Magnetization curves of an Ising model on the pyrochlore lattice, with J₁ and J₃

The infinite pyrochlore lattice has sites (0,0,0), (1,1,0), (1,0,1), (0,1,1), repeated with periods (2,2,0), (2,0,2) and (0,2,2), with metric R² = x² + y² + z². Each site has a spin σ = ±1, and H = Σ J σᵢσⱼ, counting each pair once, with couplings labelled by symmetry class.

class | R² | example | pairs per site
1 | 2 | (0,0,0) to (1,1,0) | 3
3 | 8 | (0,0,0) to (−2,2,0), no site at its midpoint | 3

Bound the least energy per site E₀ at each magnetization M from 0 to 1/3, for (J₁, J₃) = (−10, 7).

With spatial averages M = ⟨σ⟩ and C = ⟨σᵢσⱼ⟩, the energy per site is E = 3J₁C₁ + 3J₃C₃. An inequality that holds in every state of a small cluster can be averaged over all the cluster's symmetry images. That makes it a linear constraint on these moments in any configuration, periodic or not. Below, a, b, c, … are the values on a cluster's sites, in order, and brackets give the classes of their pairs. Coexisting domains of two structures attain the chord between their points (M, E). Kanamori's method proves a chord to be E₀ by writing E minus the chord as a sum of nonnegative terms.

For (−10, 7), E = −30C₁ + 21C₃. A search of periodic cells suggests these structures, with moments (M, C₁, C₃):
I: σ = −1 only at (0,0,0), (1,1,0), (1,5,0), (1,0,1), (0,1,1), (0,2,2), (1,2,3), (0,3,3), with periods (2,0,2), (2,4,−2), (−2,4,2) (16-site cell); (0, 1/2, −1/3); E = −22
II: σ = −1 only where 9x + 7y + z ≡ 0, 2, 8, 14, 16 mod 24 (24-site cell); (1/12, 1/2, −1/3); E = −22
III: σ = −1 only at (0,−1,−1), (−1,0,−1), (−1,−1,0), (−4,0,0), (0,0,0), (1,1,0), (1,0,1), (0,1,1), (0,0,4), (1,1,4), (3,3,4), (1,0,5), (0,1,5), (0,3,7), with periods (2,4,−2), (−2,4,2), (6,0,6) (48-site cell); (5/12, 1/2, −1/6); E = −37/2

On the equilateral triangle a (0,0,0), b (−2,2,0), c (−2,0,2) [all pairs in class 3], ⟨(a+b+c)²⟩ = 3 + 6C₃ ≥ 1, as the sum is odd, so L₁ = 1 + 3C₃ ≥ 0.
On the triangle a (−1,−1,0), b (0,0,0), c (1,0,1) [ab, bc in class 1; ac in a further class 2, with R² = 6], (a−b+c)² ≥ 1 gives 1 − 2C₁ + C₂ ≥ 0. On a (0,0,0), b (−3,1,0), c (−2,2,0), d (0,1,1), e (−2,0,2) [ad, bc in 1; be, cd, de in 2; ac, ae, ce in 3; ab, bd in a further class 4, with R² = 10], ⟨(a−b+c−d+e)²⟩ = 5 − 4C₁ + 6C₃ − 6C₂ ≥ 1, so 2 − 2C₁ + 3C₃ − 3C₂ ≥ 0. Adding these two with weights 3 and 1 cancels C₂ and leaves L₂ = 5 − 8C₁ + 3C₃ ≥ 0.
Chord I–II is exact, as E + 22 = (13/4)L₁ + (15/4)L₂ ≥ 0.
On a (3,0,−1), b (2,1,−1), c (3,−1,0), d (4,0,0), e (1,1,0), f (2,2,0), g (2,−1,1), k (1,0,1), l (0,1,1), m (4,1,1), o (3,2,1), p (2,3,1), r (2,0,2), s (3,1,2), t (0,2,2), u (1,3,2), v (2,1,3), w (1,2,3), add these lines, whose means follow the arrows:
  −2(a + c + d + e + f + k + o + r + s + t + u + w) → −24M
  −2(ac + ad + cd + tu + tw + uw) − 3(be + bf + el + fp + gk + gr + kl + mo + ms + op + rv + sv) − 6(ab + cg + dm + ef + ek + fo + kr + lt + os + pu + rs + vw) → −120C₁
  3(ak + ao + bg + bm + ce + cs + df + dr + eu + ft + gm + kw + lp + lv + ow + pv + rt + su) + 2(es + fr + ko) → 60C₃
Over 2¹⁸ states the least sum is −84, so L₃ = 7 − 2M − 10C₁ + 5C₃ ≥ 0.
On a cluster of 18 sites, optimized weights (not listed), checked on all 2¹⁸ states, give L₄ = 52 − 58M − 23C₁ + 69C₃ ≥ 0.
Chord II–III is not proved: E − ((21/2)M − 4345/178) = (137/356)L₁ + (999/356)L₃ + (15/178)L₄ ≥ 0 falls 1093/712 short, at moments (251/801, 377/801, −1/3) for which no structure was found.

A linear program at fixed M also bounds E₀, starting from the range that the one-site moment leaves each term alone (Fréchet's inequalities). The table gives its bound at the M of I and II as larger clusters are admitted, and the worst gap there, relative to the 22 by which I beats a random arrangement with the same M, which has E = 0.

M | 0 | 1/12 | gap
each term alone (Fréchet) | −51 | −95/2 | 132%
plus L on ≤ 3 sites | −37 | −37 | 68%
plus L on ≤ 5 sites | −22 | −22 | 0
plus L on ≤ 18 sites | −22 | −22 | 0

The searches whose results were kept took 2 s.